Dicke model of 5 qubits

N = 5 qubits with Pauli matrices X, Y, Z couple to an untruncated mode through q = a + a† and y = ΣXᵢ/√N. In units of a's quantum,
H = a†a + 0.5ΣZᵢ + 0.5qy.
Enclose the ground energy E over all spin sectors, and ⟨q²⟩.

Bounds and percentage ranges are rounded outwards (lower ends down, upper ends up), and product states' energies are rounded up. Gaps and percentage errors come from the printed numbers.

With |A|² = A†A, a†a = |a − a†|²/4 + q²/4 − 1/2, so the commuting coordinates x = (q, y) have the potential xᵀKx/4, with K = [1, 1; 1, 0]. The qubits' splitting is Δ = 1. If their total spin were an oscillator (Holstein–Primakoff), the squared frequencies would be the eigenvalues of diag(1, 1)(K + diag(0, 1)), so z² − 2z = 0 and z ≈ 0, 2.00. The unrounded roots estimate E as (Σ√z − 2)/2 − 2.5 ≈ −2.793. A product state with ⟨X⟩ = 0, and each mode in its best Gaussian state, gives E ≤ −2.500. Ritz's method on 486 permutation-symmetric states about it gives E ≤ −2.679, a gain of C ≈ 0.179.

From below, subtract |A|²/4 for one operator A on each mode and each qubit, as if the ground state were a Gaussian in x.
For a: A = (a − a†) + 0.84q + 0.62y. Its commutator leaves (0.84 − 1)/2 = −0.08.
For a qubit: A = −icY + 1.09(X − y/√5) + (0.54q + 0.89y)/√5. Its own X has the weight 1.09 + (0.89 − 1.09)/5 = 1.05, so c = 1/1.05 ≈ 0.95238 makes the commutator supply 0.5Z. In the sum over the group, Σ(X − y/√N)² = N − y² and its cross terms cancel, so the group costs 5(c² + 1.09²)/4 ≤ 2.619.
Let W's rows be the linear forms in x that end each A. What is left of K is
K + diag(0, 1.09²) − WᵀW = [0.0028, −0.0014; −0.0014, 0.0116].
That is positive semidefinite, with the nonzero pivots 0.0028, 0.011, so E ≥ −0.08 − 2.619 = −2.699.

With more digits, and with parts of W left out:
restriction | lower bound | gap/C | time
no x in the mode's A (adiabatic) | −3.001 | 1.8 | 9 ms
W diagonal | −3.210 | 3.0 | 9 ms
no q in the qubits' A | −2.823 | 0.80 | 9 ms
no y in the mode's A | −2.838 | 0.89 | 8 ms
no restriction | −2.692 | 0.073 | 9 ms
The oscillator estimate is too low by 56% to 64% of C.

Re-optimized squares give H + 0.05q² ≥ −2.602 and H − 0.05q² ≥ −2.834. Subtracting E ≤ −2.679 and dividing shows 1.54 ≤ ⟨q²⟩ ≤ 3.1 in the ground state, where a's vacuum has 1.

With one thing changed, and C taken afresh in each row:
change | product state's ⟨X⟩ | its energy | oscillator estimate | E | gap/C
mode–qubit couplings × 0.25 | 0 | −2.5000000 | −2.5079703 | [−2.5079509, −2.5079438] | 8.9e-4
× 0.5 | 0 | −2.50000 | −2.53407 | [−2.53367, −2.53352] | 0.0045
× 0.75 | 0 | −2.5000 | −2.5886 | [−2.5850, −2.5836] | 0.017
× 1.5 | 0.896 | −3.368 | unstable | [−3.558, −3.420] | 2.7
× 2 | 0.968 | −5.312 | unstable | [−5.443, −5.326] | 8.4
each N × 4 | 0 | −10.000 | −10.293 | [−10.226, −10.213] | 0.061
each N × 20 | 0 | −50.000 | −50.293 | [−50.253, −50.242] | 0.045